The best order of 5 unequal parallel dipoles in a quartic well

5 classical particles move on the x axis: 2 of kind A (moment q = 3, trap energy 0.75x⁴), 1 of kind B (moment q = 4, trap energy x⁴), 1 of kind C (moment q = 6, trap energy 1.5x⁴) and 1 of kind D (moment q = 9, trap energy 2.25x⁴). A pair at distance r adds qq′/r³. Find the order in the ground state, and enclose its energy E₀.

Bounds, including the cost of other orders, are rounded outwards (lower ones down, upper ones up), and the closest rival's energy down and its slack up. Percentages come from the printed bounds.

In a fixed order each pair energy is convex in x′ − x, so it lies above its tangent at trial positions, a constant force 3qq′/r⁴. The particles then decouple. With G the net force on one from the others, minimizing qx⁴/4 − Gx gives E ≥ E_trial − Σ [qx⁴/4 − Gx + ¾(G⁴/q)^(1/3)] for that whole order. Take ACBDA at −2.36, −1.26, −0.13, 1.12, 2.34. For each later particle, a row gives the distance, the pair energy and the force on that particle.
A₁ | 1.1, 13.524, 36.883 | 2.23, 1.082, 1.456 | 3.48, 0.641, 0.552 | 4.7, 0.087, 0.055
C₂ | 1.13, 16.633, 44.159 | 2.38, 4.006, 5.049 | 3.6, 0.386, 0.322
B₃ | 1.25, 18.432, 44.237 | 2.47, 0.796, 0.967
D₄ | 1.22, 14.869, 36.563
particle | G | qx³ | slack
A₁ | −38.946 | −39.433 | 0.0024
C₂ | −12.647 | −12.002 | 0.0072
B₃ | 0.411 | −0.009 | 0.20
D₄ | 13.275 | 12.644 | 0.0058
A₅ | 37.907 | 38.439 | 0.0029
The rows' pair energies sum to 15.334 + 21.025 + 19.228 + 14.869, and the trap adds 53.073. The minimum for ACBDA is therefore in [123.31, 123.53].

trial for ACBDA | lower | upper | gap/E₀
equal spacing 1.2 from −2.5, matched to the equilibrium | 101 | 126 | 20%
equilibrium rounded to 0.1 | 102 | 125 | 19%
equilibrium rounded to 0.01 | 123.31 | 123.53 | 0.18%
equilibrium rounded to 0.001 | 123.493 | 123.526 | 0.027%

The closest rival, ABCDA, taken at −2.37, −1.38, −0.25, 1.12, 2.34, has the unbalanced forces −0.815, 0.877, −0.261, 0.09, −0.432, so it can't go below its energy less its slack, 124.375 − 0.047 = 124.328. Certifying all 30 orders (up to reflection) at their equilibria, in interval arithmetic, took 0.06 s. The table has the lowest 14 and the highest two.
rank | order | spacings | E, at least
1 | ACBDA | 1.10, 1.13, 1.25, 1.22 | 123.5258
2 | ABCDA | 0.99, 1.13, 1.37, 1.22 | 124.372
3 | ABDCA | 1.00, 1.24, 1.37, 1.10 | 124.86
4 | ADACB | 1.21, 1.17, 1.06, 1.14 | 125.10
5 | ACADB | 1.09, 1.06, 1.17, 1.26 | 125.27
6 | ADCAB | 1.21, 1.36, 1.05, 0.97 | 126.35
7 | AACDB | 0.92, 1.05, 1.37, 1.27 | 126.46
8 | AADCB | 0.93, 1.16, 1.37, 1.15 | 126.53
9 | ACDAB | 1.10, 1.36, 1.16, 0.98 | 126.63
10 | ADABC | 1.20, 1.15, 0.95, 1.11 | 128.34
11 | ADBAC | 1.20, 1.22, 0.95, 1.04 | 128.66
12 | AADBC | 0.92, 1.15, 1.24, 1.13 | 128.90
13 | ABDAC | 0.99, 1.23, 1.16, 1.06 | 128.93
14 | ABADC | 0.98, 0.95, 1.16, 1.35 | 129.38
29 | CBAAD | 1.09, 0.92, 0.86, 1.12 | 137.38
30 | CAABD | 1.02, 0.86, 0.92, 1.19 | 137.69
The first equilibrium's energy is at most 123.5259. So 123.5258 ≤ E₀ ≤ 123.5259, and the ground state is ACBDA. Any inequivalent order costs at least 0.84 more, about 0.68% of E₀.